The one-dimensional soft-Coulomb model of [He–Li–H]³⁺

Three electrons on a continuous line repel by w(r) = 1/√(r² + 0.25), in atomic units. Fixed nuclei of charges 2, 3 and 1 at x = −2.5, 0 and 2.5 attract each with v(x) = −2/√((x + 2.5)² + 0.25) − 3/√(x² + 0.25) − 1/√((x − 2.5)² + 0.25). E is the lowest doublet, and E′ the second doublet. Nuclear repulsion is not included.

Bounds, including those on v and orbital energies, are rounded outwards (lower ones down, upper ones up). Gaps come from the printed numbers.

Cutting the line at ±8 with Neumann conditions can only lower E, and v ≥ −0.832 outside. With one, two or three electrons out there, their repulsion dropped and the rest bounded as below, the energy is at least −9.640 − 0.832 = −10.472, −5.504 − 2 × 0.832 = −7.168 or −3 × 0.832 = −2.496. So a lower bound for |x| < 8 holds on the whole line, up to −10.472.

At the nuclei, v(−2.5) = −4 − 3/√6.5 − 1/√25.25 = −5.376, v(0) = −2/√6.5 − 6 − 1/√6.5 = −7.177 and v(2.5) = −2/√25.25 − 3/√6.5 − 2 = −3.575. Inside the cuts, orbitals 1 to 5 have energies of at least −5.504, −4.176, −3.334, −2.768, −2.153. Dropping w gives E ≥ −2 × 5.504 − 4.176 = −15.184.

A preliminary trial state gives E ≤ −12.83. Bazley's inequality w ≥ P[P(w + c)⁻¹P]⁻¹P − c holds for any projection P and shift c > 0. If P keeps the orbital products with energy under the cutoff −12.83 + 3c, all others stay at or above −12.83, and a finite matrix gives the bound. Projected singly, the pairs in the orbitals (1,1,2), even or odd under exchange, would trade means for harmonic means:
pair | number | ⟨w⟩ | 1/⟨1/(w + 0.1)⟩ − 0.1
(1,1) even | 1 | 1.438 | 1.281
(1,2) odd | 1.5 | 0.537 − 0.038 ≈ 0.499 | 0.447
(1,2) even | 0.5 | 0.537 + 0.038 ≈ 0.575 | 0.471
First order is about −15.184 + 1.438 + 1.5 × 0.499 + 0.5 × 0.575 ≈ −12.710. The cutoff −12.53 keeps eight doublets and gives −12.957. The best trial state's main configurations in the first eight orbitals have these uncertified weights.
orbitals | energy | in that matrix's lowest state | in the best trial state
(1,1,2) | −2 × 5.504 − 4.176 = −15.184 | 0.9510 | 0.9364
(1,1,3) | −2 × 5.504 − 3.334 = −14.342 | 0.0293 | 0.0302
(1,1,4) | −2 × 5.504 − 2.768 = −13.776 | 0.0107 | 0.0121
(1,2,3) | −5.504 − 4.176 − 3.334 = −13.014 | 0.0059 | 0.0082
(1,1,5) | −2 × 5.504 − 2.153 = −13.161 | 0.0027 | 0.0035
(1,2,4) | −5.504 − 4.176 − 2.768 = −12.448 | left out | 0.0031
(2,3,3) | −4.176 − 2 × 3.334 = −10.844 | left out | 0.0015
all others | – | 0.0004 | 0.0050

Rayleigh–Ritz with walls at ±8 gives upper bounds, and gaps are relative to w's effect, 2.35.
c | cutoff | Neumann states | lower | upper | gap | time
0.1 | −12.53 | 8 | −12.96 | −12.80 | 6.8% | 50 ms
0.5 | −11.33 | 21 | −12.898 | −12.817 | 3.4% | 50 ms
1 | −9.83 | 53 | −12.864 | −12.829 | 1.5% | 70 ms
2 | −6.83 | 236 | −12.8465 | −12.8365 | 0.43% | 0.12 s
3 | −3.83 | 666 | −12.8422 | −12.8381 | 0.17% | 0.48 s
So −12.8422 ≤ E ≤ −12.8381. Removing electrons in turn (the least spin is lowest, by Lieb–Mattis) leaves [He–Li–H]⁴⁺ in [−9.63916, −9.63912], costing 3.19894 to 3.20308, then [He–Li–H]⁵⁺ in [−5.50369, −5.50368], costing 4.13543 to 4.13548.

The same method encloses the other state.
state | bound without w (inside the cuts) | main orbitals and weight | lower | upper | minus E
second doublet | −14.342 | (1,2,2), 31% | −11.7313 | −11.7287 | [1.1068, 1.1135]

Moving the three nuclei gives:
spacings | nuclear repulsion | that plus E | E′ − E
1.5, 1.5 | 9w(1.5) + 2w(3) = 6.3497 | [−8.4460, −8.4416] | [0.8959, 0.9043]
2, 2 | 9w(2) + 2w(4) = 4.8618 | [−8.7353, −8.7311] | [0.9453, 0.9566]
2.5, 2.5 | 9w(2.5) + 2w(5) = 3.92811 | [−8.9141, −8.9099] | [1.1068, 1.1135]
3, 3 | 9w(3) + 2w(6) = 3.2914 | [−9.047, −9.036] | [1.2161, 1.2341]
4, 4 | 9w(4) + 2w(8) = 2.4821 | [−9.222, −9.210] | [1.319, 1.344]
The total falls at each step outwards.